Effective mass along ∇y from the ground state's density, in an orthorhombic lattice with space group Pmma

In the infinite continuum, H = −∇² + (∇²√ρ)/√ρ has ground state √ρ, where

ρ = 1 + 0.25 C₁ + 0.5 C₂ − 0.5 C₃
C₁ = cos z
C₂ = sin x sin z
C₃ = cos y cos z

The coordinates are the phases of the reciprocal basis vectors, in which ∇² = ∂x² + 1.5∂y² + 0.5∂z². For small k along ∇y the lowest band is φ|k|². Bound φ = m/m*, which is also a mean-field condensate's superfluid fraction at this density.

Bounds are rounded outwards (lower ones down, upper ones up). Percentages come from the printed numbers.

For periodic u, the state √ρ exp(iκ(y + u)) has energy κ²J, where J = ⟨ρ|∇(y + u)|²⟩ is a mean over the cell. The best u is exact to order κ², so φ = min J/1.5. Subdividing the cell proves 0.09 ≤ ρ ≤ 1.91, so φ ≥ 0.09. By Cauchy–Schwarz, any conserved current also gives a lower bound. A uniform one gives φ ≥ 1/⟨1/ρ⟩ ≥ 0.78, and straight streamlines (Leggett) the mean of each line's harmonic mean, φ ≥ 0.92. At fixed y, ρ averages to 1, so no u(y) improves on φ ≤ 1.

Any u has a residual r = ∇·ρ∇(y + u), and correcting it would lower J by exactly ⟨r (−∇·ρ∇)⁻¹ r⟩. Replacing ρ there by its extremes puts the minimum between J − R/0.09 and J − R/1.91, where R = ⟨r (−∇²)⁻¹ r⟩. These six waves are needed, with −∇²f = tf:

wave | t | mean square
f₁ = sin y cos z | 2 | 1/4
f₂ = sin y | 1.5 | 1/2
f₃ = sin y cos 2z | 3.5 | 1/4
f₄ = sin x sin y sin 2z | 4.5 | 1/8
f₅ = sin 2y | 6 | 1/2
f₆ = sin 2y cos 2z | 8 | 1/4

∇y·∇C₁ = 0, ∇y·∇C₂ = 0 and ∇y·∇C₃ = −1.5 f₁. So u = 0 has r = 0.75 f₁ and R = 0.75²×(1/4)/2 ≈ 0.07031, giving 0.479 ≤ φ ≤ 0.976, which gains nothing from below. Next vary u in f₁.

−∇·(C₁∇f₁) = (3/4) f₂ + (5/4) f₃
−∇·(C₂∇f₁) = (5/4) f₄
−∇·(C₃∇f₁) = (3/4) f₅ + f₆

With coefficient c₁, J = 1.5 − 0.375 c₁ + 0.5 c₁². Near its minimum, u = 0.38 f₁ has J ≈ 1.4297 and
r = −0.01 f₁ − 0.07125 f₂ − 0.11875 f₃ − 0.2375 f₄ + 0.1425 f₅ + 0.19 f₆.
Then R ≈ 0.00710 (its largest parts being 24% from f₅, 24% from f₂ and 22% from f₄), so 0.900 ≤ φ ≤ 0.951. The best u has the symmetry of ∇y·∇ρ, and all such waves up to a cutoff give:

symmetrized waves in u | J/1.5 ≤ | φ ≥ | φ ≤ | width/(1 − φ) | time
2 with t ≤ 2 | 0.953 | 0.910 | 0.951 | 77% | 1 ms
5 with t ≤ 4.5 | 0.951 | 0.924 | 0.949 | 47% | 0.7 ms
11 with t ≤ 7 | 0.949 | 0.933 | 0.948 | 28% | 0.7 ms
25 with t ≤ 12.5 | 0.9472 | 0.9445 | 0.9470 | 4.7% | 1 ms
56 with t ≤ 21.5 | 0.94679 | 0.94634 | 0.94676 | 0.79% | 2 ms
125 with t ≤ 35.5 | 0.946715 | 0.946650 | 0.946712 | 0.12% | 6 ms
277 with t ≤ 60 | 0.9467029 | 0.9466987 | 0.9467027 | 0.0075% | 23 ms
601 with t ≤ 100.5 | 0.94670207 | 0.94670178 | 0.94670206 | 0.00053% | 43 ms

So 1.05629853 ≤ m*/m ≤ 1.05629885. Second order in ρ − 1 gives 1 − 0.07031/1.5, which is provably too high, by about 12% of 1 − φ. Along ∇x, φ lies in [0.9546, 0.9547], so that direction is lighter. Along ∇z, φ lies in [0.9241, 0.9242], so that direction is heavier.

Changing the modulation gives:

ρ | second order | certified φ
1 + 0.125 C₁ + 0.25 C₂ − 0.25 C₃ | 0.9883 | [0.9879, 0.9880]
1 + 0.5 C₂ − 0.5 C₃ | 0.9531 | [0.9497, 0.9498]
1 + 0.25 C₁ − 0.5 C₃ | 0.9531 | [0.9484, 0.9485]
1 + 0.25 C₁ + 0.5 C₂ | 1 | 1